Freezing one spin at a time: a lower bound for a six-site cluster with nine bonds in the Hubbard model

The six sites have one orbital each, and the nine bonds are 1–2–3–4–5–6, 1–4, 1–6, 2–4 and 2–5. The Hamiltonian is H = −t Σ hᵢⱼ + U Σ nᵢ↑nᵢ↓, where hᵢⱼ = Σσ (c†ᵢσ cⱼσ + h.c.) hops along a bond. Here t = −1 and U = 4, so energies are in units of |t|.

We bound E₀, the lowest energy of this finite lattice model with four electrons, from below using only 6×6 matrices.

Bounds are rounded outwards (lower ones down, upper ones up), unless marked “about”. Gaps and percentages come from the printed numbers.

The one-electron levels are −2.396, −1, −0.627, 0, 0.835 and 3.189, so four free electrons close a shell below a gap of 0.373. Minimizing the one-body part and the interaction separately gives about −6.79. From above, the best determinant found, with Sᶻ = 1, gives −4.813 and a numerical eigenvector of spin 1 over 225 determinants gives E₀ ≤ −5.289, a correlation energy of 0.476.

Every multiplet has a state with two electrons of each spin. Write H = H↑ + H↓, where H↑ has the up spins' one-body terms and half of the interaction. The down electrons don't move in H↑ (a Falicov–Kimball model), so its minimum is found by freezing them on two sites, raising those by 2, and filling the lowest two levels. H↓ has the same minimum. There are 15 patterns, in 8 symmetry classes, and all were bounded in interval arithmetic in <0.01 s. A bond is cut if just one of its ends holds a frozen electron.

frozen on | equivalent patterns | bonds cut | moving electrons there | energy ≥
{3, 6} | 1 | 4 | 0.11 | −3.0548
{1, 3} | 2 | 5 | 0.13 | −2.9717
{1, 6} | 2 | 3 | 0.12 | −2.9411
{1, 5} | 1 | 6 | 0.23 | −2.7226
{1, 2} | 4 | 5 | 0.12 | −2.6258
{2, 3} | 2 | 4 | 0.19 | −2.5713
{2, 4} | 1 | 6 | 0.21 | −2.4495
{2, 6} | 2 | 6 | 0.24 | −2.3589

With {3, 6} frozen, the filled levels are −2.055 and −1, and the next is 0.000. Before rounding, the filled levels add up to the table's first energy, so E₀ ≥ 2×(−3.0548) = −6.1096. That closes 45% of the distance from −6.79 to the upper bound and leaves 172% of the correlation energy.

Nothing yet makes the frozen and the moving electrons share one density, as the two spins do at Sᶻ = 0 in any multiplet. Adding Σ wᵢ(nᵢ↑ − nᵢ↓) to H↑ and subtracting it from H↓ leaves H unchanged, and keeps the halves mirror images. A moving electron now pays wᵢ and a frozen one −wᵢ. The table gives mean densities per spin and site for the pattern above, each rounded on its own, and tuned values of w, with w₁ = 0.

equivalent sites | frozen | moving | trial state | w
1, 5 | 0 | 0.28 | 0.28 | 0
2, 4 | 0 | 0.67 | 0.38 | 0.12
3 | 1 | 0.04 | 0.37 | −0.08
6 | 1 | 0.07 | 0.31 | −0.07

lowest patterns now | bonds cut | filled levels' sum ≥ | Σw over the pattern | energy ≥
{1, 2} | 5 | −2.6421 | 0.12 | −2.7621
{2, 4} | 6 | −2.5211 | 0.24 | −2.7611
{1, 3} | 5 | −2.8383 | −0.08 | −2.7583
{3, 6} | 4 | −2.9033 | −0.15 | −2.7533
{1, 6} | 3 | −2.7966 | −0.07 | −2.7266
{1, 5} | 6 | −2.5911 | 0 | −2.5911

So E₀ ≥ 2×(−2.7621) = −5.5242, and the gap shrinks by 71%, to 49% of the correlation energy. For other U and electron numbers N the same steps give:

U | N | a lowest pattern at w = 0 | bonds cut | E₀ ≥ | with tuned w | E₀ ≤ (determinant)
−4 | 4 | {2, 4} | 6 | −12.378 | −11.713 | −11.228
0.5 | 4 | {3, 6} | 4 | −6.671 | −6.343 | −6.316
2 | 4 | {3, 6} | 4 | −6.378 | −5.892 | −5.563
8 | 4 | {3, 6} | 4 | −5.802 | −5.180 | −4.185
16 | 4 | {3, 6} | 4 | −5.533 | −4.922 | −4.023
4 | 2 | {3} | 2 | −4.580 | −4.386 | −4.087
4 | 6 | {1, 3, 5} | 8 | −4.942 | −4.394 | −3.260
4 | 8 | {1, 2, 4, 6} | 5 | 1.346 | 1.599 | 2.460
4 | 10 | {1, 2, 3, 4, 5} | 2 | 9.775 | 10.156 | 10.389